Proving the ground-state spin of a dimer of σ-, π- and δ-bonded ions with seven electrons as the hopping varies

The cluster has eight orbitals and seven electrons, with model parameters in eV:
- ions A and B: orbitals σ, π, π′ and δ at ε = 0; U = 3, J = 0.7
Each atom has Σ εᵢnᵢ + U Σ nᵢ↑nᵢ↓, plus Kanamori's (U − 5J/2)nᵢnⱼ − 2J Sᵢ·Sⱼ + J(c†ᵢ↑c†ᵢ↓cⱼ↓cⱼ↑ + h.c.) for each pair of its orbitals. The hopping −t Σσ (c†ᵢσ cⱼσ + h.c.) has t = 2 for A(σ)–B(σ); t = 1 for A(π)–B(π) and A(π′)–B(π′); t = 0.25 for A(δ)–B(δ).

Let H(λ) be this Hamiltonian with every hopping multiplied by λ. E(S) is the finite model's lowest energy with seven electrons and total spin S. Which spin is lowest at each point of 0.2 ≤ λ ≤ 0.8?

Lower bounds are rounded down (after a tiny safety margin that can shift even round values), intervals where the spin is proved are rounded inwards, and those that contain a crossing outwards. Percentages come from the printed intervals.

Values on a grid prove nothing in between, but each E is a minimum of functions linear in λ, and so is concave. It therefore lies above the chord through any two lower bounds, between their points, and below the straight line ⟨H(λ)⟩ of any one trial state, whose slope is that state's hopping energy per unit λ. The lower bounds below come from verified Cholesky factorizations (the numbers of multiplets are 2352 for S = 1/2, 216 for S = 5/2 and eight for S = 7/2; 18 s in all), and the lines from the lowest state at each point, rounded upwards.

λ | E(1/2) ≥ | line above E(1/2) | E(5/2) ≥ | line above E(5/2) | E(7/2) ≥ | line above E(7/2) | other spins ≥
0.2 | 7.9019 | 8.1942 − 1.461λ | 7.7559 | 8.1411 − 1.9254λ | 7.6999 | 8.1001 − 1.9999λ | 7.8231
0.495 | 7.1953 | 8.8272 − 3.2965λ | 7.1110 | 8.3125 − 2.4271λ | 7.1099 | 8.1001 − 1.9999λ | 7.1694
0.5 | 7.1787 | 8.8403 − 3.3228λ | 7.0988 | 8.3163 − 2.4347λ | 7.0999 | 8.1001 − 1.9999λ | 7.1561
0.575 | 6.9151 | 9.044 − 3.7022λ | 6.9121 | 8.3754 − 2.5448λ | 6.9499 | 8.1001 − 1.9999λ | 6.9313
0.6 | 6.8210 | 9.1144 − 3.8221λ | 6.8480 | 8.3962 − 2.5802λ | 6.8999 | 8.1001 − 1.9999λ | 6.8416
0.69 | 6.4508 | 9.5725 − 4.5241λ | 6.6102 | 8.4748 − 2.7021λ | 6.7199 | 8.1001 − 1.9999λ | 6.4949
0.8 | 5.9219 | 9.9867 − 5.0808λ | 6.3053 | 8.5774 − 2.84λ | 6.4999 | 8.1001 − 1.9999λ | 6.0240

The lines above E(1/2) from λ = 0.69 and 0.8 meet at λ ≈ 0.74403, at a height of 6.2064. The nearest rival chord, under the other spins, is at 6.2636 there and clears both ends too, so S = 1/2 on that whole interval. Between λ = 0.5 and 0.575, the chord under E(1/2) minus the line 8.3163 − 2.4347λ above E(5/2) goes from 0.07975 to −0.0012475, which gives S = 5/2 from 0.5 up to 0.573. Between λ = 0.6 and 0.575, the chord under E(5/2) minus the line 9.1144 − 3.8221λ above E(1/2) goes from 0.02686 to −0.0045925, which gives S = 1/2 from 0.6 down to 0.579. The points were chosen one at a time, each near the middle of a long stretch that was still open. Using every interval's chords and the lines from its two ends, they decide this much:

point added | proved | share of the range left open
0.2 and 0.8 | S = 7/2 on (0.2, 0.323); S = 1/2 on (0.752, 0.8) | 72%
0.5 | S = 7/2 on (0.2, 0.492); S = 5/2 on (0.498, 0.542); S = 1/2 on (0.723, 0.8) | 31%
0.6 | S = 7/2 on (0.2, 0.492); S = 5/2 on (0.498, 0.572); S = 1/2 on (0.58, 0.676) and (0.698, 0.8) | 6.0%
0.69 | S = 7/2 on (0.2, 0.4929); S = 5/2 on (0.4979, 0.5728); S = 1/2 on (0.5796, 0.8) | 2.0%
0.575 | S = 7/2 on (0.2, 0.4929); S = 5/2 on (0.4979, 0.5774); S = 1/2 on (0.5778, 0.8) | 0.90%
0.495 | S = 7/2 on (0.2, 0.4969); S = 5/2 on (0.4978, 0.5774); S = 1/2 on (0.5778, 0.8) | 0.22%

The octet and the sextet cross somewhere in 0.4969 ≤ λ ≤ 0.4978. At λ = 0.495 their lines' slopes are −1.9999 and −2.4271, so raising λ favours the sextet. The sextet and the doublet cross somewhere in 0.5774 ≤ λ ≤ 0.5778. At λ = 0.575 their lines' slopes are −2.5448 and −3.7022, so raising λ favours the doublet.